Lowest subband of a pair of parallel wires with 200 meV barriers

In this cross-section the outer rectangles reach to infinity. The inner columns are 4, 4 and 8 nm wide, and the inner row is 8 nm high.

  1    2    3    4    5
  6   [7]   8   [9]  10
 11   12   13   14   15

Brackets mark the well material, with V = 0 and effective mass m = 0.1. Elsewhere V = 200 meV and m = 0.1. Bound the lowest level E of −∇·c∇ + V in the plane, where c = (38.1/m) meV·nm². Where is the coarse lower bound's slack?

Bounds are rounded outwards (lower ones down, upper ones up). Gaps come from the printed bounds.

In meV and nm, c = 381.0 throughout. Motion along any one column or row costs at least that line's one-dimensional lowest level ε.

line | well widths | ε ≥
column 1, 6, 11 | no well | 200
column 2, 7, 12 | 8 nm | 32
column 3, 8, 13 | no well | 200
column 4, 9, 14 | 8 nm | 32
column 5, 10, 15 | no well | 200
row 1, 2, 3, 4, 5 | no well | 200
row 6, 7, 8, 9, 10 | 4 nm and 8 nm | 31.9
row 11, 12, 13, 14, 15 | no well | 200

With ε as the potential along the other axis, and c throughout, the adiabatic bound is E ≥ 62.3 by columns and 62.3 by rows. Hard walls around an 8×8 nm rectangle give E ≤ 381.0×π²/32 ≤ 117.6, already a bound state.

Hersch's method gives each shared border its own number p, and adds p∫ψ² over that border to the energy on one side and −p∫ψ² on the other, which changes nothing in total. Each rectangle then separates into intervals with these Robin coefficients at their ends (c∂ψ/∂n + pψ = 0), and E is at least the lowest rectangle's level. The table gives each interval's two coefficients and its ground state, with rounded constants and coordinates measured within the rectangle, and adds up the exact levels, each rounded down.

rectangle | x ends: ground state | y ends: ground state | level ≥
1 | (open, −147.4): exp(0.387x) | (−174.2, open): exp(−0.457y) | 200 − 57.1 − 79.7 = 63.2
2 | (147.4, −118.1): sinh(0.303x + 1.1) | (−196.7, open): exp(−0.516y) | 200 − 35.1 − 101.6 = 63.3
3 | (118.1, −157.2): cosh(0.417x + 0.96) | (−163.8, open): exp(−0.430y) | 200 − 66.3 − 70.5 = 63.2
4 | (157.2, 161.2): sin(0.255(8−x) + 0.54) | (−248, open): exp(−0.651y) | 200 + 24.8 − 161.5 = 63.3
5 | (−161.2, open): exp(−0.423x) | (−161.5, open): exp(−0.424y) | 200 − 68.3 − 68.5 = 63.2
6 | (open, −249.1): exp(0.654x) | (174.2, 174.2): sin(0.262y + 0.52) | 200 − 162.9 + 26.2 = 63.3
7 | (249.1, 9.4): sin(0.304x + 0.44) | (196.7, 196.7): sin(0.272y + 0.48) | 35.2 + 28.1 = 63.3
8 | (−9.4, −245.5): cosh(0.652x − 0.038) | (163.8, 163.8): sin(0.258y + 0.54) | 200 − 162.0 + 25.3 = 63.3
9 | (245.5, 248.2): sin(0.288(8−x) + 0.42) | (248, 248): sin(0.288y + 0.42) | 31.6 + 31.6 = 63.2
10 | (−248.2, open): exp(−0.651x) | (161.5, 161.5): sin(0.257y + 0.54) | 200 − 161.7 + 25.0 = 63.3
11 | (open, −147.4): exp(0.387x) | (open, −174.2): exp(0.457y) | 200 − 57.1 − 79.7 = 63.2
12 | (147.4, −118.1): sinh(0.303x + 1.1) | (open, −196.7): exp(0.516y) | 200 − 35.1 − 101.6 = 63.3
13 | (118.1, −157.2): cosh(0.417x + 0.96) | (open, −163.8): exp(0.430y) | 200 − 66.3 − 70.5 = 63.2
14 | (157.2, 161.2): sin(0.255(8−x) + 0.54) | (open, −248): exp(0.651y) | 200 + 24.8 − 161.5 = 63.3
15 | (−161.2, open): exp(−0.423x) | (open, −161.5): exp(0.424y) | 200 − 68.3 − 68.5 = 63.2

Hence E ≥ 63.2, set by rectangles 1, 3, 5, 9, 11, 13 and 15. Subdividing tightens this. Each row below uses the optimal p on its grid for the lower bound, and Rayleigh–Ritz with piecewise biquadratic functions for the upper one. Those end in exponential tails.

parts per inner side | per open side | numbers p | lower | upper | gap/upper | time
1 | 1 | 22 | 63.32 | 63.75 | 0.67% | 9 ms
2 | 2 | 104 | 63.34 | 63.52 | 0.28% | 20 ms
4 | 4 | 448 | 63.377 | 63.414 | 0.058% | 60 ms
8 | 8 | 1856 | 63.3888 | 63.3959 | 0.011% | 0.2 s
16 | 17 | 8068 | 63.3924 | 63.3939 | 0.0024% | 1.2 s

Against 63.3939, the adiabatic 62.3 is 1.7% too low, Hersch's 63.2 is 0.31% too low, and the hard-wall value is 1.86 times as high.

With undivided rectangles, the best p makes all 15 levels equal, and their Lagrange multipliers act as probabilities. On the best trial state the 15 inequalities have a total slack of 63.3939 − 63.32 ≈ 0.074. The shares, uncertified, are:

rectangle | multiplier | trial probability | slack
9 | 90.5% | 90.6% | 12.9%
8 | 2.3% | 2.3% | 12.3%
4, 14 (each) | 2.2% | 2.2% | 14.0%
10 | 2.2% | 2.1% | 13.5%
3, 13 (each) | 0.1% | 0.1% | 7.1%
5, 15 (each) | 0.1% | 0.1% | 8.8%
2, 12 (each) | <0.1% | <0.1% | 0.5%
the other four together | 0.2% | 0.2% | 0.5%